Covering a molecule with small reduced density matrices: 6 electrons in 6 orbitals of the triplet [CH]C[SiH3] with its C1–H4 bond stretched to 1.60 Å

The triplet C₂H₆Si (SMILES [CH]C[SiH3], with its heavy atoms numbered from the left), with its C1–H4 bond stretched from 1.07 to 1.60 Å. Bond lengths in Å: C2–Si 1.95. We keep 6 electrons in 6 localized ROHF/6-31G orbitals of the triplet, and freeze the other 26. Filled in the mean field: 1 = σ(C1–H4), 2 = σ(C2–Si). Half filled: 3 = sp(C1), 4 = p(C1). Empty: 5 = σ*(C2–Si), 6 = σ*(C1–H4).

H = Σ h_pq E_pq + ½ Σ (pq|rs)(E_pq E_rs − δ_qr E_ps), where E_pq = a_p†a_q + b_p†b_q, and a and b annihilate up and down electrons. Our bounds are for this finite model, defined by these rounded integrals, with h_pq = h_qp, (pq|rs) = (qp|rs) = (rs|pq) and all others zero. Repulsion integrals under 10 were replaced by their mean field. All energies are in millihartree.
h11 = −2317, h22 = −2125, h33 = −2166, h44 = −2163, h55 = −1322, h66 = −1919, h12 = −5, h13 = −131, h14 = 9, h15 = −10, h16 = −305, h23 = 103, h24 = −110, h25 = −191, h26 = −36, h34 = −11, h35 = −57, h36 = 66, h45 = 69, h46 = 1, h56 = −10
(11|11) = 541, (11|22) = 223, (11|33) = 414, (11|44) = 419, (11|55) = 196, (11|66) = 524, (22|22) = 554, (22|33) = 262, (22|44) = 284, (22|55) = 453, (22|66) = 240, (33|33) = 560, (33|44) = 482, (33|55) = 226, (33|66) = 430, (44|44) = 546, (44|55) = 242, (44|66) = 434, (55|55) = 418, (55|66) = 209, (66|66) = 555
(13|13) = 54, (14|14) = 43, (16|16) = 140, (23|23) = 12, (24|24) = 14, (25|25) = 104, (34|34) = 43, (36|36) = 51, (46|46) = 23
(11|16) = 29, (11|23) = −25, (11|24) = 30, (11|25) = 19, (11|26) = 13, (11|35) = 18, (11|36) = 40, (11|45) = −23, (22|16) = 40, (22|23) = 26, (22|24) = −33, (22|25) = 81, (22|26) = −23, (22|36) = −29, (22|56) = −15, (33|13) = 77, (33|15) = 10, (33|16) = 85, (33|23) = −43, (33|24) = 36, (33|25) = 35, (33|26) = 18, (33|35) = 27, (33|36) = −41, (33|45) = −25, (44|13) = 54, (44|14) = −10, (44|16) = 117, (44|23) = −34, (44|24) = 44, (44|25) = 37, (44|26) = 16, (44|35) = 21, (44|36) = −37, (44|45) = −29, (55|16) = 30, (55|23) = 22, (55|24) = −28, (55|25) = 50, (55|26) = −18, (55|36) = −22, (55|56) = −12, (66|13) = −13, (66|16) = 24, (66|23) = −27, (66|24) = 32, (66|25) = 27, (66|26) = 16, (66|35) = 19, (66|36) = 24, (66|45) = −23
(13|16) = 49, (13|36) = −14, (14|34) = 26, (14|46) = 25, (16|23) = −10, (16|24) = 12, (16|25) = 10, (16|36) = −46, (23|24) = −11, (25|35) = 13, (25|36) = −10, (25|45) = −15, (25|56) = −10

We want to raise a lower bound on the energy E of the lowest triplet by treating small clusters of orbitals exactly. Which clusters should they be, and how much does it matter that they agree where they overlap? The variational 2-RDM (two-electron reduced density matrix) lower bound, or bootstrap, is a semidefinite program. Its unknowns are the one- and two-body moments (expectation values), and it minimizes ⟨H⟩ under conditions that the true state meets. The moments that it finds, the minimizer, need not be those of any state. They can be taken real, and averaged over spin rotations. For an open shell, averaging over rotations makes the program smaller but the bound weaker. We start with the sum rules ⟨N⟩ = 6, ⟨E_pq N⟩ = 6⟨E_pq⟩ and ⟨S²⟩ = 2, and with ⟨O†O⟩ ≥ 0 for every O that removes two electrons (the P condition), adds two (Q) or moves one (G). At each step we try several further conditions, and keep the cheapest that gains at least two thirds as much as the best.

For orbital 1, say, α1 = a1†a1, β1 = b1†b1, α1′ = 1 − α1, n1 = E11, m1 = 2 − n1, q1 = n1 − 1, S1 is its spin, and z1, s1 and d1 project on zero, single and double occupation. A configuration lists the number of electrons in each orbital. The upper bound comes from a truncated configuration-interaction (CI) trial state, here CISD (up to two electrons moved from 221100), at −8192.923. Its main configurations, with their weights rounded down, are 221100 95.0%, 021102 2.2%, 121101 0.75%, 201120 0.65%, 022101 0.49%, 120102 0.49%. We build several such states with the help of full CI, which is affordable here, and pick one with a small error. Full CI also guides the search, by showing how much is left to gain. Numbers are computed in floating point unless they are called proved. Proved bounds are rounded outwards. Unproved energies and gains can be off by 1 in their last digit, as we round them so that they add up. Working uses the printed numbers, an expectation value given without working uses the unrounded moments, and a 0 may be a small number rounded.

Step 1. P, Q and G give −8200.017, which leaves a gap of 7.094. We show a few of the moments, rounded, in units of 10⁻⁴. We mostly pick ones that differ a lot from the trial state's, or that a test below depends on.
moment | meaning | trial state | minimizer
q4 | excess electrons in p(C1) | −1 | −142
s4 | p(C1) singly occupied | 9995 | 9853
m1n6 | holes in σ(C1–H4) times electrons in σ*(C1–H4) | 1183 | 1570
S3·S6 | spin correlation of sp(C1) and σ*(C1–H4) | 18 | 84
E52² | a pair from σ(C2–Si) to σ*(C2–Si) | −1579 | −1820
E61² | a pair from σ(C1–H4) to σ*(C1–H4) | −2929 | −3250
E41E64 | electrons from σ(C1–H4) to p(C1) and from p(C1) to σ*(C1–H4) | −1165 | −1582
Against the trial state, the minimizer changes the terms of H that move no electrons by +10.49. Among the others, it saves most on moving a pair from σ(C1–H4) to σ*(C1–H4) (−4.49), then a pair from σ(C2–Si) to σ*(C2–Si) (−2.51), then an electron from σ(C1–H4) to σ*(C1–H4) (−1.97).

Erdahl's T1 condition is ⟨O†O + OO†⟩ ≥ 0 for any sum O of products of three annihilators. The three-body terms cancel. T2 is like T1, but for products of a creator followed by two annihilators. The negative eigenvalues of the whole T1 matrix, over spin orbitals, add up to −2645 in those units, with most weight on products of the orbitals 146 (15%), 136 (11%), 235 (9%) and 346 (7%). Those of T2 add up to −9598, led by 6†16 (6%), 1†16 (5%), 6†46 (5%) and 1†14 (5%).

To find the numbered tests, we scan thousands of simple inequalities at the minimizer, and pick a few that it breaks, favouring short ones with a large estimated gain.

(1) An odd number of electrons in σ(C1–H4), sp(C1) and σ*(C1–H4) leaves a net spin. With Y = m1 − q3 − n6 and T = S1 − S3 + S6, Y + 2Tz is odd, so its square is at least 1, and averaging over rotations gives 3Y² + 4T² ≥ 3.
⟨Y²⟩ = ⟨1 + m1 + n6 + 2 z1 − s3 + 2 d6 − 2 m1q3 − 2 m1n6 + 2 q3n6⟩ = 10000 + 819 + 852 + 2(395) − 9727 + 2(402) − 2(7) − 2(1570) + 2(−128) = 128
⟨T²⟩ = ⟨¾ s1 + ¾ s3 + ¾ s6 − 2 S1·S3 + 2 S1·S6 − 2 S3·S6⟩ = ¾(30) + ¾(9727) + ¾(49) − 2(32) + 2(1) − 2(84) = 7124.5
⟨3Y² + 4T² − 3⟩ = 3(128) + 4(7124.5) − 30000 = −1118, which is impossible. The trial state gives 321.

(2) This tests the amplitude for moving an electron from σ(C1–H4) to σ*(C1–H4) with the T1 operators u = a1b4a6, v = a1b1a4 and w = a4a6b6, writing (u,v) for ⟨u†v + vu†⟩.
(u,u) = ⟨α1β4α6 + α1′β4′α6′⟩ = ⟨¼ m1 + ¼ n6 − ¼ m1q4 − ¼ m1n6 + ¼ q4n6 − ⅓ S1·S4 + ⅓ S1·S6 − ⅓ S4·S6⟩ = ¼(819) + ¼(852) − ¼(22) − ¼(1570) + ¼(1) − ⅓(46) + ⅓(1) − ⅓(54) = −13, which is already impossible
(v,v) = ⟨α1β1α4 + α1′β1′α4′⟩ = ⟨½ − ½ m1 + ½ q4 + z1 − ½ m1q4⟩ = 5000 − ½(819) + ½(−142) + 395 − ½(22) = 4903.5
(w,w) = ⟨α4α6β6 + α4′α6′β6′⟩ = ⟨½ − ½ q4 − ½ n6 + d6 + ½ q4n6⟩ = 5000 − ½(−142) − ½(852) + 402 + ½(1) = 5047.5
(u,v) = ⟨a6†b4†b1a4⟩ = ⟨⅙ E61 + ⅙ E61q4 + ⅓ E41E64⟩ = ⅙(−63) + ⅙(−9) + ⅓(−1582) ≈ −539
(u,w) = ⟨−a4†b6†b4a1⟩ = ⟨−⅙ E61 − ⅙ E61q4 − ⅓ E41E64⟩ = −⅙(−63) − ⅙(−9) − ⅓(−1582) ≈ 539
(v,w) = ⟨a6†b6†b1a1⟩ = ⟨½ E61²⟩ = ½(−3250) = −1625
For O = 12u + v − w, (O,O) = 144(−13) + 4903.5 + 5047.5 + 24(−539) − 24(539) − 2(−1625) = −14543, which is impossible. The trial state gives 3722.

We can ask that a few orbitals have a positive reduced density matrix, with only the electron numbers and spins that the other orbitals can complete. Its higher moments are new unknowns, shared with any other condition on those orbitals.
A condition's cost is its number of Lagrange multipliers: one for an equation or inequality, and r(r + 1)/2 for each spin block with r rows, which makes 2034 for P, Q and G. Its least eigenvalue is that of its matrix at the current minimizer, in the moments' units, with a row for each distinct product of operators. Its gain is the rise in the bound when we add it and solve again. A density matrix has a row for each allowed state. Higher moments are chosen to make the least eigenvalue as large as possible, even where kept conditions share them.
We rank the small sets of orbitals by an estimate of their gain, and try the leading ones and a few others. Once we have kept two sets of four orbitals, we rank only sets of three, and try a set of four only if a test points to it or it was a runner-up in the last step.
condition | cost | least eigenvalue | gain
density matrix of {1,3,6} | 103 | −13 | 1.545
density matrix of {1,4,6} | 103 | −19 | 2.679
density matrix of {3,4,6} | 103 | −10 | 0.615
density matrix of {1,2,4,6} | 813 | −5.6 | 3.137
density matrix of {1,4,5,6} | 813 | −5.9 | 2.980
We keep the density matrix of {1,4,6}, and the gap falls to 4.415.

T2′ extends T2 by letting each of its two squares add its own single annihilators, on any of the same orbitals, to O. Braces limit O to some orbitals. Doublet or quartet limits O to that spin. Three-positivity is ⟨O†O⟩ ≥ 0 for every O with terms of degree one and three, with the three-body moments as new unknowns.
How much of that density matrix was needed? Each of these follows from it, and is tried in its place.
condition | cost | least eigenvalue | gain | part of its gain
T1 on {1,4,6} | 37 | −177 | 2.156 | 80%
quartet T2 on {1,4,6} | 45 | −53 | 0.533 | 20%
density matrices of {1,4}, {1,6} and {4,6} | 45 | −21 | 0.297 | 11%
T2′ on {1,4,6} | 606 | −231 | 2.355 | 88%
T1 on {1,4,6} plus T2′ on {1,4,6} | 643 | – | 2.418 | 90%
three-positivity on {1,4,6} | 1094 | −139 | 2.610 | 97%

Step 2.
moment | meaning | trial state | minimizer
d6 | σ*(C1–H4) doubly occupied | 275 | 337
z2 | σ(C2–Si) empty | 66 | 89
n5n6 | electrons in σ*(C2–Si) times electrons in σ*(C1–H4) | 3 | 260
S3·S6 | spin correlation of sp(C1) and σ*(C1–H4) | 18 | 113
E61 | an electron from σ(C1–H4) to σ*(C1–H4) | −42 | −71

(3) The spin of sp(C1) can couple to σ*(C1–H4) only while that holds one electron, and S3·S6 is −¾ in a singlet and ¼ in a triplet. So S3·S6 ≤ ¼ s6.
⟨¼ s6 − S3·S6⟩ = ¼(137) − 113 ≈ −79, which is impossible. The trial state gives 18.3.

(4) The spin of σ(C2–Si) can't pair fully with sp(C1) and p(C1) at once. They have spin j ≤ 1, and its product with a spin ½ is at least −(j + 1)/2. So S2·(S3 + S4) ≥ −s2.
⟨s2 + S2·S3 + S2·S4⟩ = 9 + (−35) + (−18) = −44, which is impossible. The trial state gives 13.4.

An independent density matrix keeps its higher moments to itself, which matters only if it has two or more orbitals in common with another.
condition | cost | least eigenvalue | gain if independent | gain
density matrix of {3,6} | 15 | −50 | – | 0.374
density matrix of {1,3,6} | 103 | −14 | 0.872 | 1.144
density matrix of {2,3,4} | 103 | −3.8 | – | 0.272
density matrix of {3,4,6} | 103 | −14 | 0.520 | 0.521
density matrix of {3,5,6} | 103 | −15 | – | 0.560
density matrix of {1,2,4,6} | 813 | −1.1 | 0.458 | 0.458
density matrix of {1,3,4,6} | 813 | −4.9 | 2.135 | 2.135
density matrix of {1,3,5,6} | 813 | −4.6 | 1.416 | 1.665
We keep the density matrix of {1,3,4,6}, and the gap falls to 2.280.

Step 3.
moment | meaning | trial state | minimizer
d5 | σ*(C2–Si) doubly occupied | 71 | 89
m2n6 | holes in σ(C2–Si) times electrons in σ*(C1–H4) | 6 | 197
n5n6 | electrons in σ*(C2–Si) times electrons in σ*(C1–H4) | 3 | 193
S4·S5 | spin correlation of p(C1) and σ*(C2–Si) | 0 | 23
E52² | a pair from σ(C2–Si) to σ*(C2–Si) | −1579 | −1781

The negative eigenvalues of T1 add up to −1356, led by 235 (12%), 256 (9%), 125 (8%) and 136 (8%). Those of T2 add up to −4651, led by 3†25 (4%), 2†23 (4%), 1†25 (3%) and 2†26 (3%).

(5) W = S1·S5 − 3 S4·S5 vanishes unless σ*(C2–Si) has an unpaired electron. If only orbital 1 has one too, W ≥ −¾, and if only 4 has, W ≥ −¾. If both have, W is −½ in the quartet and ½ ± ½√13 in the doublets. So, rounding down, W ≥ −(11/8) s5.
⟨(11/8) s5 + S1·S5 − 3 S4·S5⟩ = (11/8)(10) + (−4) − 3(23) ≈ −59, which is impossible. The trial state gives 5.9.

condition | cost | least eigenvalue | gain if independent | gain
density matrix of {1,2,3} | 103 | −4.6 | 0.160 | 0.162
density matrix of {1,4,5} | 103 | −3.3 | 0.046 | 0.047
density matrix of {2,3,4} | 103 | −3.5 | 0.157 | 0.163
density matrix of {2,3,5} | 103 | −2.2 | – | 0.170
density matrix of {2,3,6} | 103 | −3.6 | 0.192 | 0.202
density matrix of {1,3,5,6} | 813 | −2.1 | 0.479 | 0.500
density matrix of {2,3,4,5} | 813 | −1.1 | 0.447 | 0.454
density matrix of {2,3,5,6} | 813 | −1.9 | 0.615 | 0.653
We keep the density matrix of {2,3,5,6}, and the gap falls to 1.627.

Step 4.
moment | meaning | trial state | minimizer
q4 | excess electrons in p(C1) | −1 | −11
m1m2 | holes in σ(C1–H4) times holes in σ(C2–Si) | 4 | 89
m1n5 | holes in σ(C1–H4) times electrons in σ*(C2–Si) | 3 | 91
q4n5 | excess electrons in p(C1) times electrons in σ*(C2–Si) | −6 | 39
E52² | a pair from σ(C2–Si) to σ*(C2–Si) | −1579 | −1724
Against the trial state, the minimizer changes the terms of H that move no electrons by +4.10. Among the others, it saves most on moving a pair from σ(C2–Si) to σ*(C2–Si) (−1.51), then a pair from σ(C1–H4) to σ*(C1–H4) (−0.89), then two electrons from σ(C1–H4) and σ(C2–Si) to p(C1) and σ*(C1–H4) (−0.51).

(6) An orbital that is empty or doubly occupied acts as a spin ½ (Anderson's pseudospin), which adding a pair flips. W = ¼[(n4 − 1)(n5 − 1) + (E45² + E54²)] is a product of the pseudospins of p(C1) and σ*(C2–Si). It is ¼ or −¾ if neither is singly occupied, and otherwise 0. So W ≤ ¼(1 − s4).
⟨¼(1 − s4) − W⟩ = ⟨¼ + ¼ q4 − ¼ s4 − ¼ q4n5 − ½ E54²⟩ = 2500 + ¼(−11) − ¼(9980) − ¼(39) − ½(5) = −10, which is impossible. The trial state gives 1.7.

condition | cost | least eigenvalue | gain if independent | gain
density matrix of {4,5} | 15 | −6.2 | – | 0.047
density matrix of {1,2,6} | 103 | −1.4 | 0.010 | 0.054
density matrix of {1,4,5} | 103 | −1.9 | 0.058 | 0.058
density matrix of {2,4,5} | 103 | −1.8 | 0.148 | 0.153
density matrix of {4,5,6} | 103 | −2.2 | 0.064 | 0.069
density matrix of {1,3,5,6} | 813 | −1.5 | 0.200 | 0.271
density matrix of {2,3,4,5} | 813 | −0.96 | 0.289 | 0.327
We keep the density matrix of {2,3,4,5}, and the gap falls to 1.300.

Step 5. The unit is now 10⁻⁵.
moment | meaning | trial state | minimizer
z2 | σ(C2–Si) empty | 657 | 745
m1n5 | holes in σ(C1–H4) times electrons in σ*(C2–Si) | 31 | 412
n5n6 | electrons in σ*(C2–Si) times electrons in σ*(C1–H4) | 33 | 410
S1·S2 | spin correlation of σ(C1–H4) and σ(C2–Si) | 0 | 65
E52² | a pair from σ(C2–Si) to σ*(C2–Si) | −15786 | −17099

The negative eigenvalues of T1 add up to −3573, led by 125 (17%), 235 (9%), 256 (8%) and 446 (6%). Those of T2 add up to −11704, led by 6†25 (5%), 4†25 (5%), 2†12 (4%) and 1†25 (4%).

(7) The spin of σ(C1–H4) can couple to σ(C2–Si) only while that holds one electron. So S1·S2 ≤ ¼ s2.
⟨¼ s2 − S1·S2⟩ = ¼(122) − 65 = −34.5, which is impossible. The trial state gives 29.5.

condition | cost | least eigenvalue | gain if independent | gain
density matrix of {1,2} | 15 | −18 | – | 0.009
density matrix of {1,2,4} | 103 | −7.2 | 0.019 | 0.025
density matrix of {1,2,5} | 103 | −4.8 | 0.017 | 0.017
density matrix of {1,2,6} | 103 | −5.5 | 0.012 | 0.020
density matrix of {1,3,5,6} | 813 | −8.4 | 0.113 | 0.159
We keep the density matrix of {1,3,5,6}, and the gap falls to 1.141.

These five additions cost 3355. Leaving out each addition in turn would lose 0.000, 0.715, 0.258, 0.215 and 0.159. So the density matrix of {1,4,6} could now be dropped. For comparison, P, Q and G would leave 1.774 with the density matrices of all triples at a cost of 2060, or 1.521 with all of T1 at a cost of 2695, or 0.799 with all of T2′ at a cost of 30201.

For the member of the multiplet with Sz = S, which S₊ annihilates, instead of the average over rotations, P, Q and G alone would cost 5772 and leave an energy gap of 0.972.

For the conditions that we kept, the Lagrange multipliers write H as a constant plus terms with nonnegative expectation values (a sum-of-squares certificate, too long to print). Rounding them and the trial state, checking in exact arithmetic and rounding the result outwards proves −8194.065 ≤ E ≤ −8192.923.
Evaluating the certificate in the trial state shows where the remaining gap is, rounded so as to add up: 0.018 in P, 0.014 in Q, 0.726 in G, 0.088 in the density matrix of {1,3,4,6}, 0.118 in the density matrix of {2,3,5,6}, 0.078 in the density matrix of {2,3,4,5} and 0.099 in the density matrix of {1,3,5,6}. The other condition has under 0.001. Full CI gives −8193.596, so 0.673 of the gap is the trial state's own error.